Four particles on a line with contact forces, of masses 4, 4, 1 and 1

In the 1D continuum (ħ = 1), four particles with masses 4, 4, 1 and 1 have
H = p₁²/8 + p₂²/8 + p₃²/2 + p₄²/2 − 3δ(x₁₂) − δ(x₁₃) − 2δ(x₁₄) − 2δ(x₂₃) + δ(x₂₄) + δ(x₃₄).
E is the bottom of the spectrum at zero total momentum, with no exchange symmetry imposed. Here xᵢⱼ = xᵢ − xⱼ.

Final and intermediate bounds are rounded outwards (lower ones down, upper ones up). Percentage gaps come from the printed bounds.

1. Pairs. If the momentum k is conjugate to a separation x, the lowest level of ak² − gδ(x) is −g²/(4a). A sum of such terms is at least the sum of their minima, and repulsions can be dropped. If each particle splits its kinetic energy equally among its attractive pairs, they get a = 5/48, 7/24, 13/24, 5/16, and E ≥ −(9/(5/48) + 1/(7/24) + 4/(13/24) + 4/(5/16))/4 = −12514/455 ≥ −27.51.

2. Local energy. The kinks of ψ = exp(−0.1(60|x₁₂| + 8|x₁₃| + 16|x₁₄| + 16|x₂₃| − 8|x₂₄| − 5|x₃₄|)) cancel every δ. With the particles in a given order, ψ decays along each gap at a rate that sums the coefficients across it. Let Q = Σ (change of rate at a particle)²/(its mass). With rates in units of 0.1, Hψ/ψ = −0.005Q. Up to symmetry the orders are
1234: rates 84, 32, 3; Q = 84²/4 + 52²/4 + 29² + 3² = 3290
1243: rates 84, 32, 19; Q = 84²/4 + 52²/4 + 13² + 19² = 2970
1324: rates 84, 87, 3; Q = 84²/4 + 3² + 84²/4 + 3² = 3546
1342: rates 84, 87, 68; Q = 84²/4 + 3² + 19² + 68²/4 = 3290
1423: rates 84, 55, 19; Q = 84²/4 + 29² + 36²/4 + 19² = 3290
1432: rates 84, 55, 68; Q = 84²/4 + 29² + 13² + 68²/4 = 3930
2134: rates 68, 32, 3; Q = 68²/4 + 36²/4 + 29² + 3² = 2330
2143: rates 68, 32, 19; Q = 68²/4 + 36²/4 + 13² + 19² = 2010
2314: rates 68, 55, 3; Q = 68²/4 + 13² + 52²/4 + 3² = 2010
2413: rates 68, 87, 19; Q = 68²/4 + 19² + 68²/4 + 19² = 3034
3124: rates 19, 87, 3; Q = 19² + 68²/4 + 84²/4 + 3² = 3290
3214: rates 19, 55, 3; Q = 19² + 36²/4 + 52²/4 + 3² = 1370
By Barta's inequality the worst order, 1432, gives E ≥ −0.005·3930 = −19.65.

3. The same ψ as a trial state. An order's weight is its relative multiplicity (1 unless marked) over the product of its rates:
Σ weights = 1/8064 + 1/51072 + 1/21924 + 1/496944 + 1/87780 + 1/314160 + 1/6528 + 1/41344 + 1/11220 + 1/112404 + 1/4959 + 1/3135 ≤ 0.0010019,
Σ weights·Q = 3290/8064 + 2970/51072 + 3546/21924 + 3290/496944 + 3290/87780 + 3930/314160 + 2330/6528 + 2010/41344 + 2010/11220 + 3034/112404 + 3290/4959 + 1370/3135 ≥ 2.3966,
so E ≤ −0.005·2.3966/0.0010019 ≤ −11.96.

Result: −19.65 ≤ E ≤ −11.96. Relative to the trial state's total binding, 11.96, the gaps are 130% (equal shares) and 64.3% (local energy). Orders equivalent to 1432 hold 0.32% of ψ², and those equivalent to 3214, with the largest weight, hold 31.8%.

The same argument bounds each pair of fragments. Their largest Q (0 for one without attraction) add up to one of these values, each shown for one split:
234 and 1: 8²/4 + 21² + 13² = 626
134 and 2: 24²/4 + 21² + 3² = 594
124 and 3: 76²/4 + 24² + 52²/4 = 2696
34 and 12: 60²/4 + 60²/4 = 1800
24 and 13: 8²/4 + 8² = 80
23 and 14: 16²/4 + 16² + 16²/4 + 16² = 640
So the break-up threshold is at least −0.005·2696 = −13.48, which is too low for −11.96 to prove binding.

Second case. Four particles with masses 4, 1, 1 and 4 have
H = p₁²/8 + p₂²/2 + p₃²/2 + p₄²/8 + δ(x₁₃) − 2δ(x₁₄) − 6δ(x₂₃) − 6δ(x₃₄).

1. Pairs. If each particle splits its kinetic energy equally among its attractive pairs, they get a = 3/16, 3/4, 5/16, and E ≥ −(4/(3/16) + 36/(3/4) + 36/(5/16))/4 = −692/15 ≥ −46.14.

2. Local energy. The kinks of ψ = exp(−0.2(−4|x₁₃| + 20|x₁₄| + 15|x₂₃| + 24|x₃₄|)) cancel every δ. With rates in units of 0.2, Hψ/ψ = −0.02Q. Up to symmetry the orders are
1234: rates 16, 31, 44; Q = 16²/4 + 15² + 13² + 44²/4 = 942
1243: rates 16, 31, 35; Q = 16²/4 + 15² + 4²/4 + 35² = 1518
1324: rates 16, 59, 44; Q = 16²/4 + 43² + 15² + 44²/4 = 2622
1342: rates 16, 59, 15; Q = 16²/4 + 43² + 44²/4 + 15² = 2622
1423: rates 16, 20, 35; Q = 16²/4 + 4²/4 + 15² + 35² = 1518
1432: rates 16, 20, 15; Q = 16²/4 + 4²/4 + 5² + 15² = 318
2134: rates 15, 31, 44; Q = 15² + 16²/4 + 13² + 44²/4 = 942
2143: rates 15, 31, 35; Q = 15² + 16²/4 + 4²/4 + 35² = 1518
2314: rates 15, 20, 44; Q = 15² + 5² + 24²/4 + 44²/4 = 878
2413: rates 15, 59, 35; Q = 15² + 44²/4 + 24²/4 + 35² = 2078
3124: rates 35, 59, 44; Q = 35² + 24²/4 + 15² + 44²/4 = 2078
3214: rates 35, 20, 44; Q = 35² + 15² + 24²/4 + 44²/4 = 2078
By Barta's inequality a worst order, 1324, gives E ≥ −0.02·2622 = −52.44.

3. The same ψ as a trial state.
Σ weights = 1/21824 + 1/17360 + 1/41536 + 1/14160 + 1/11200 + 1/4800 + 1/20460 + 1/16275 + 1/13200 + 1/30975 + 1/90860 + 1/30800 = 1/1320 ≤ 0.00075758,
Σ weights·Q = 942/21824 + 1518/17360 + 2622/41536 + 2622/14160 + 1518/11200 + 318/4800 + 942/20460 + 1518/16275 + 878/13200 + 2078/30975 + 2078/90860 + 2078/30800 = 623/660 ≥ 0.94393,
so E ≤ −0.02·0.94393/0.00075758 ≤ −24.91.

Result: −46.14 ≤ E ≤ −24.91. Relative to the trial state's total binding, 24.91, the gaps are 85.2% (equal shares) and 111% (local energy). Orders equivalent to 1324 hold 3.2% of ψ², and those equivalent to 1432, with the largest weight, hold 27.5%.

The same argument bounds each pair of fragments. Their largest Q (0 for one without attraction) add up to one of these values, each shown for one split:
234 and 1: 15² + 24²/4 + 39² = 1890
134 and 2: 16²/4 + 28² + 44²/4 = 1332
124 and 3: 20²/4 + 20²/4 = 200
123 and 4: 4²/4 + 19² + 15² = 590
34 and 12: 24² + 24²/4 = 720
24 and 13: 0
23 and 14: 15² + 15² + 20²/4 + 20²/4 = 650
So the break-up threshold is at least −0.02·1890 = −37.8, which is too low for −24.91 to prove binding.

Third case. Four particles with masses 1, 1, 4 and 4 have
H = p₁²/2 + p₂²/2 + p₃²/8 + p₄²/8 − δ(x₁₂) − 2δ(x₁₃) − 3δ(x₁₄) − 2δ(x₂₃) − δ(x₂₄) − 4δ(x₃₄).

1. Pairs. If each particle splits its kinetic energy equally among its pairs, they get a = 1/3, 5/24, 5/24, 5/24, 5/24, 1/12, and E ≥ −(1/(1/3) + 2·4/(5/24) + 9/(5/24) + 1/(5/24) + 16/(1/12))/4 = −70.35.

2. Local energy. The kinks of ψ = exp(−0.1(5|x₁₂| + 16|x₁₃| + 24|x₁₄| + 16|x₂₃| + 8|x₂₄| + 80|x₃₄|)) cancel every δ. With rates in units of 0.1, Hψ/ψ = −0.005Q. Up to symmetry the orders are
1234: rates 45, 64, 112; Q = 45² + 19² + 48²/4 + 112²/4 = 6098
1243: rates 45, 64, 112; Q = 45² + 19² + 48²/4 + 112²/4 = 6098
1324: rates 45, 125, 112; Q = 45² + 80²/4 + 13² + 112²/4 = 6930
1342: rates 45, 125, 29; Q = 45² + 80²/4 + 96²/4 + 29² = 6770
1423: rates 45, 109, 112; Q = 45² + 64²/4 + 3² + 112²/4 = 6194
1432: rates 45, 109, 29; Q = 45² + 64²/4 + 80²/4 + 29² = 5490
2134: rates 29, 64, 112; Q = 29² + 35² + 48²/4 + 112²/4 = 5778
2143: rates 29, 64, 112; Q = 29² + 35² + 48²/4 + 112²/4 = 5778
2314: rates 29, 109, 112; Q = 29² + 80²/4 + 3² + 112²/4 = 5586
2413: rates 29, 125, 112; Q = 29² + 96²/4 + 13² + 112²/4 = 6450
3124: rates 112, 125, 112; Q = 112²/4 + 13² + 13² + 112²/4 = 6610
3214: rates 112, 109, 112; Q = 112²/4 + 3² + 3² + 112²/4 = 6290
By Barta's inequality the worst order, 1324, gives E ≥ −0.005·6930 = −34.65.

3. The same ψ as a trial state.
Σ weights = 1/322560 + 1/322560 + 1/630000 + 1/163125 + 1/549360 + 1/142245 + 1/207872 + 1/207872 + 1/354032 + 1/406000 + 1/1568000 + 1/1367296 ≤ 0.000039047,
Σ weights·Q = 6098/322560 + 6098/322560 + 6930/630000 + 6770/163125 + 6194/549360 + 5490/142245 + 5778/207872 + 5778/207872 + 5586/354032 + 6450/406000 + 6610/1568000 + 6290/1367296 ≥ 0.23625,
so E ≤ −0.005·0.23625/0.000039047 ≤ −30.25.

Result: −34.65 ≤ E ≤ −30.25. Relative to the trial state's total binding, 30.25, the gaps are 133% (equal shares) and 14.5% (local energy). Orders equivalent to 1324 hold 4.1% of ψ², and those equivalent to 1432, with the largest weight, hold 18.0%.

The same argument bounds each pair of fragments. Their largest Q add up to one of these values, each shown for one split:
234 and 1: 96²/4 + 8² + 88²/4 = 4304
134 and 2: 40² + 64²/4 + 104²/4 = 5328
124 and 3: 29² + 3² + 32²/4 = 1106
123 and 4: 21² + 21² = 882
34 and 12: 80²/4 + 80²/4 + 5² + 5² = 3250
24 and 13: 8² + 8²/4 + 16² + 16²/4 = 400
23 and 14: 16² + 16²/4 + 24² + 24²/4 = 1040
So the break-up threshold is at least −0.005·5328 = −26.64, and the cluster is bound by at least 3.61.